Ground-state bootstrap of an anharmonic well in a magnetic field

A spinless particle of unit mass and charge moves in ℝ², with ħ = 1, in a uniform field B = 2 across the plane. H = ½(p − A)² + V, with A = ½B(−y, x) and
  V = 0.5(x² + y²) + 0.5(x²y − y³/3) + 0.05(x² + y²)².
Bound the ground energy E₀ on both sides.

Bounds, including those on V and trial energies, are rounded outwards (lower ones down, upper ones up). Widths, growth factors and percentages come from the printed numbers.

Expanded,
  H = 0.5p_x² + 0.5p_y² − xp_y + yp_x + 0.05x⁴ + 0.1x²y² + 0.05y⁴ + 0.5x²y − (1/6)y³ + x² + y².
Means are averaged over the symmetry x → −x with complex conjugation. The equations of motion are
  i[H, x] = p_x + y
  i[H, y] = p_y − x
  i[H, p_x] = p_y − 0.2x³ − 0.2xy² − xy − 2x
  i[H, p_y] = −p_x − 0.2x²y − 0.2y³ − 0.5x² + 0.5y² − 2y
and stationarity gives
  O = x: ⟨p_x⟩ + ⟨y⟩ = 0
  O = p_y: −⟨p_x⟩ − 0.2⟨x²y⟩ − 0.2⟨y³⟩ − 0.5⟨x²⟩ + 0.5⟨y²⟩ − 2⟨y⟩ = 0
  O = xy: ⟨xp_y⟩ + ⟨yp_x⟩ − ⟨x²⟩ + ⟨y²⟩ = 0
  O = xp_x: ⟨p_x²⟩ + ⟨xp_y⟩ + ⟨yp_x⟩ − 0.2⟨x⁴⟩ − 0.2⟨x²y²⟩ − ⟨x²y⟩ − 2⟨x²⟩ = 0
  O = yp_y: ⟨p_y²⟩ − ⟨xp_y⟩ − ⟨yp_x⟩ − 0.2⟨x²y²⟩ − 0.2⟨y⁴⟩ − 0.5⟨x²y⟩ + 0.5⟨y³⟩ − 2⟨y²⟩ = 0
No operator lowers the ground energy, so ⟨O†[H, O]⟩ ≥ 0:
  O = x − iy: −⟨xp_y⟩ + ⟨yp_x⟩ + ⟨x²⟩ + ⟨y²⟩ + 1 ≥ 0
  O = p_x + ip_y: −⟨p_x²⟩ − ⟨p_y²⟩ + 0.2⟨x³p_y⟩ − 0.2⟨x²yp_x⟩ + 0.2⟨xy²p_y⟩ − 0.2⟨y³p_x⟩ − 0.5⟨x²p_x⟩ + ⟨xyp_y⟩ + 0.5⟨y²p_x⟩ + 2⟨xp_y⟩ − 2⟨yp_x⟩ + 0.4⟨x²⟩ + 0.4⟨y²⟩ + 2 ≥ 0
  O = p_x − ip_y: ⟨p_x²⟩ + ⟨p_y²⟩ − 0.2⟨x³p_y⟩ + 0.2⟨x²yp_x⟩ − 0.2⟨xy²p_y⟩ + 0.2⟨y³p_x⟩ + 0.5⟨x²p_x⟩ − ⟨xyp_y⟩ − 0.5⟨y²p_x⟩ − 2⟨xp_y⟩ + 2⟨yp_x⟩ + 0.4⟨x²⟩ + 0.4⟨y²⟩ + 2 ≥ 0
  O = p_x − ix: −⟨p_x²⟩ + ⟨xp_y⟩ − ⟨yp_x⟩ − 0.2⟨x⁴⟩ − 0.2⟨x²y²⟩ − ⟨x²y⟩ − 1.7⟨x²⟩ + 0.1⟨y²⟩ + 0.5⟨y⟩ + 1.5 ≥ 0
  O = p_y − iy: −⟨p_y²⟩ + ⟨xp_y⟩ − ⟨yp_x⟩ − 0.2⟨x²y²⟩ − 0.2⟨y⁴⟩ − 0.5⟨x²y⟩ + 0.5⟨y³⟩ + 0.1⟨x²⟩ − 1.7⟨y²⟩ − 0.5⟨y⟩ + 1.5 ≥ 0
Products of x and p are Weyl-ordered.

The lowest Landau level and V ≥ −0.001, which a sum of squares proves, give E₀ ≥ 0.999. With mixed moments, H equals 1.426 + v†Gv, where the positive pivots of G's Gaussian elimination show that it is a sum of squares:
  v = (ip_y, p_x, y², ixy, x², y, ix, 1), G = [0.5, 0.345, −0.0574, 0, 0.0574, 0.724, −0.5, 0; 0.345, 0.5, 0, −0.115, 0, 0.5, −0.724, 0; −0.0574, 0, 0.05, −0.0174, 0.0216, −1/12, 0.0001, −0.0251; 0, −0.115, −0.0174, 0.0568, 0.0174, −0.0001, 0.167, 0; 0.0574, 0, 0.0216, 0.0174, 0.05, 0.083, −0.0001, −0.0251; 0.724, 0.5, −1/12, −0.0001, 0.083, 1.0502, −0.725, 0.0001; −0.5, −0.724, 0.0001, 0.167, −0.0001, −0.725, 1.0502, 0; 0, 0, −0.0251, 0, −0.0251, 0.0001, 0, 0.022], pivots ≈ 0.50, 0.26, 0.037, 0.0063, 0.0062, 0.0018, 0.0017, 0.0044
So E₀ ≥ 1.426.

By themselves, squares O†O with O above weight 2 add nothing, since their leading terms can't cancel. They count in the rows that impose both ⟨O†O⟩ ≥ 0 and ⟨O†[H, O]⟩ ≥ 0. The weights are 1 for x and y and 2 for each momentum. The table has the least and greatest ⟨H⟩ that the constraints allow, for all O up to a weight, from exactly checked semidefinite duals. The width between them is relative to E₀ − min V ≈ 1.45.

constraints | free moments | lower | upper | width | seconds
squares only | 16 | 1.432 | none | — | 0.02
both, weight 2 | 12 | 1.432 | 1.550 | 0.081 | 0.04
both, weight 3 | 26 | 1.45103 | 1.4529 | 0.0013 | 0.1
both, weight 4 | 42 | 1.4514649 | 1.4514687 | 2.6×10⁻⁶ | 0.5
both, weight 5 | 69 | 1.45146602 | 1.45146603 | 6.9×10⁻⁹ | 3

A trial state with 46 oscillator states a mode gives E₀ ≤ 1.45146603. With constraints left out at weight 3, each bound's distance from the opposite end of the best interval, [1.45146602, 1.45146603], grows by the factor in brackets:

restriction | lower | upper
momenta appear in no product | 1.4493 (×5.0) | 1.539 (×61)
no O above weight 2 mixes variables | 1.4500 (×3.4) | 1.468 (×12)
⟨O†[H, O]⟩ ≥ 0 only to weight 2, stationarity kept | 1.432 (×45) | 1.550 (×69)
⟨O†O⟩ only to weight 2 | 1.432 (×45) | 1.511 (×42)

With ⟨H⟩ at most the trial state's energy, the constraints bound other means, beside uncertified values.

mean of | certified at weight 3 | an optimum with squares only
L = xp_y − yp_x | [0.0147, 0.0186] | 0.011
x² + y² | [0.6867, 0.6906] | 0.70
y | [−0.0007, 0.0006] | 0 within 10⁻⁴
x² − y² | [−0.0012, 0.0014] | 0 within 10⁻⁴
(x² + y²)² | [0.941, 0.964] | 0.49

The trial states (x + iy)ᵐ exp(−(x² + y²)/4v) have energies
  m = 0: 0.25/v + 2v + 0.4v² ≤ 1.462 at v = 0.33
  m = 1: 0.5/v − 1 + 4v + 1.2v² ≤ 1.966 at v = 0.32
At B = 0, weight 3 and a trial state put the ground energy in [1.06863, 1.06956], so the diamagnetic shift is in [0.381906, 0.382837]. Keeping the zero-field state adds B²⟨x² + y²⟩/8 ≈ 0.4525, which is 18% above the shift's upper bound. In other fields, at weight 3:

B | E₀ | ⟨xp_y − yp_x⟩
1 | [1.1747, 1.1776] | [0.0097, 0.0141]
3 | [1.8257, 1.8271] | [0.0156, 0.0230]
4 | [2.25107, 2.25206] | [0.0147, 0.0227]